Consistent marginals for a spin-½ chain with YXY, XZ and Z terms

Each site n ∈ ℤ has a spin ½, with Pauli matrices Xₙ, Yₙ, Zₙ, and

H = Σₙ [−YₙXₙ₊₁Yₙ₊₂ + XₙZₙ₊₁ − 2 Zₙ].

Bound the ground-state energy per site, e, by requiring a cluster's density matrix to look translation invariant.

Gaps and percentages come from the printed, rounded numbers, unless stated otherwise.

On sites 1, 2, 3, sharing each term equally among its copies gives

K = −Y₁X₂Y₃ + (1/2) (X₁Z₂ + X₂Z₃) − (2/3) (Z₁ + Z₂ + Z₃),

whose translates add up to H. The lowest of the 8 levels of K is −2.5527. So e ≥ −2.553 (bounds are verified and rounded outwards). Averaged over translations, the true state has the same reduced density matrix (marginal) on sites 1, 2 and on 2, 3, and minimizing ⟨K⟩ under that condition raises the bound to −2.434. To see what matters, each row below requires one more operator to have the same mean on all its copies in the cluster. Each was picked for its gain and simplicity, from up to 13 tried at that step.

operator | copies' means in the previous optimal density matrix | e ≥ | part of the full gain so far
Xₙ | −0.47, −0.47, −0.06 | −2.498 | 46%
ZₙXₙ₊₁ | −0.36, −0.55 | −2.436 | 98%

The multipliers of these conditions add terms that cancel between translates. Rounded, they give the certificate

K′ = −Y₁X₂Y₃ + 0.5 X₁Z₂ + 0.5 X₂Z₃ − 0.65 Z₁ − 0.7 Z₂ − 0.65 Z₃ − 0.2 X₁ − 0.65 X₂ + 0.85 X₃ + 0.6 Z₁X₂ − 0.6 Z₂X₃.

The lowest of the 8 levels of K′ is −2.4358. So e ≥ −2.436. The full −2.434 uses all the conditions, in a separate certificate.

On sites 1…4, equal shares give −2.450, and equal marginals on 1, 2, 3 and on 2, 3, 4 give −2.346.

operator | copies' means in the previous optimal density matrix | e ≥ | part of the full gain so far | lost if only this row is dropped (from unrounded values)
Zₙ | 0.81, 0.79, 0.74, 0.94 | −2.396 | 52% | 75%
XₙZₙ₊₁ | −0.48, −0.44, −0.35 | −2.373 | 74% | 13%
XₙXₙ₊₁ | 0.06, 0.12, −0.01 | −2.362 | 85% | 16%
ZₙZₙ₊₁ | 0.738, 0.794, 0.752 | −2.347 | 99% | 14%

Rounded, the multipliers of these conditions give

K″ = −0.5 Y₁X₂Y₃ − 0.5 Y₂X₃Y₄ + 0.1 X₁Z₂ + 0.32 X₂Z₃ + 0.58 X₃Z₄ + 0.12 Z₁ − 0.76 Z₂ − 1.46 Z₃ + 0.1 Z₄ − 0.04 X₁X₂ + 0.24 X₂X₃ − 0.2 X₃X₄ − 0.32 Z₁Z₂ + 0.58 Z₂Z₃ − 0.26 Z₃Z₄.

The lowest of the 16 levels of K″ is −2.3472. So e ≥ −2.348. The last row's −2.347 uses the multipliers before rounding, and the full −2.346 uses all the conditions, in separate certificates.

Matrix-product states of bond dimension χ give e ≤ −2.265 (χ = 2) and −2.3069 (χ = 4 to 32). The best product state found has −2.2018, so the correlation energy is about 0.1051. The table's three lower bounds impose no condition, equal means for the terms of H, and equal marginals. The gap from the third to −2.3069 is given relative to the correlation energy.

cluster | states | no condition | terms of H | marginals | gap | time
1, 2, 3 | 8 | −2.553 | −2.450 | −2.434 | 121% | 0.01 s
1…4 | 16 | −2.450 | −2.372 | −2.346 | 37% | 0.01 s
1…5 | 32 | −2.408 | −2.343 | −2.3121 | 4.9% | 0.03 s
1…6 | 64 | −2.386 | −2.328 | −2.30911 | 2.1% | 0.1 s
1…7 | 128 | −2.372 | −2.322 | −2.30911 | 2.1% | 3 s

Hence −2.30911 ≤ e ≤ −2.3069. The lower bound comes from the marginals on sites 1…7, by a separate certificate that is not printed. On sites 1…7, operators outside H close 85% of the gap left at −2.322.

uncertified mean | optimum on 3 spins | on 7 | trial state
YₙXₙ₊₁Yₙ₊₂ | 0.416 | 0.184 | 0.174
XₙZₙ₊₁ | −0.354 | −0.392 | −0.393
Zₙ | 0.832 | 0.866 | 0.870
Xₙ | −0.285 | −0.366 | −0.367
ZₙXₙ₊₁ | −0.354 | −0.390 | −0.391

The optimum has entropy under 0.01 bits on sites 1, 2, 3 but 0.33 on 1, 2, a drop that no translation-invariant state can have. On 1…7 the drop is 0.19 bits.

With coefficient g on O = Zₙ, equal marginals within sites 1…6 and freshly optimized trial states with χ ≤ 16 give:

g | e ≥ | e ≤ | product state | gap | ⟨O⟩ at the optimum | in the trial state
−0.5 | −1.253 | −1.222 | −0.880 | 9.1% | 0.381 | 0.279
−1 | −1.524 | −1.511 | −1.299 | 6.1% | 0.663 | 0.689
−2 | −2.30911 | −2.3069 | −2.2018 | 2.1% | 0.866 | 0.870
−3 | −3.21485 | −3.21395 | −3.14880 | 1.4% | 0.934 | 0.934
−4 | −4.16365 | −4.16311 | −4.11667 | 1.2% | 0.961 | 0.961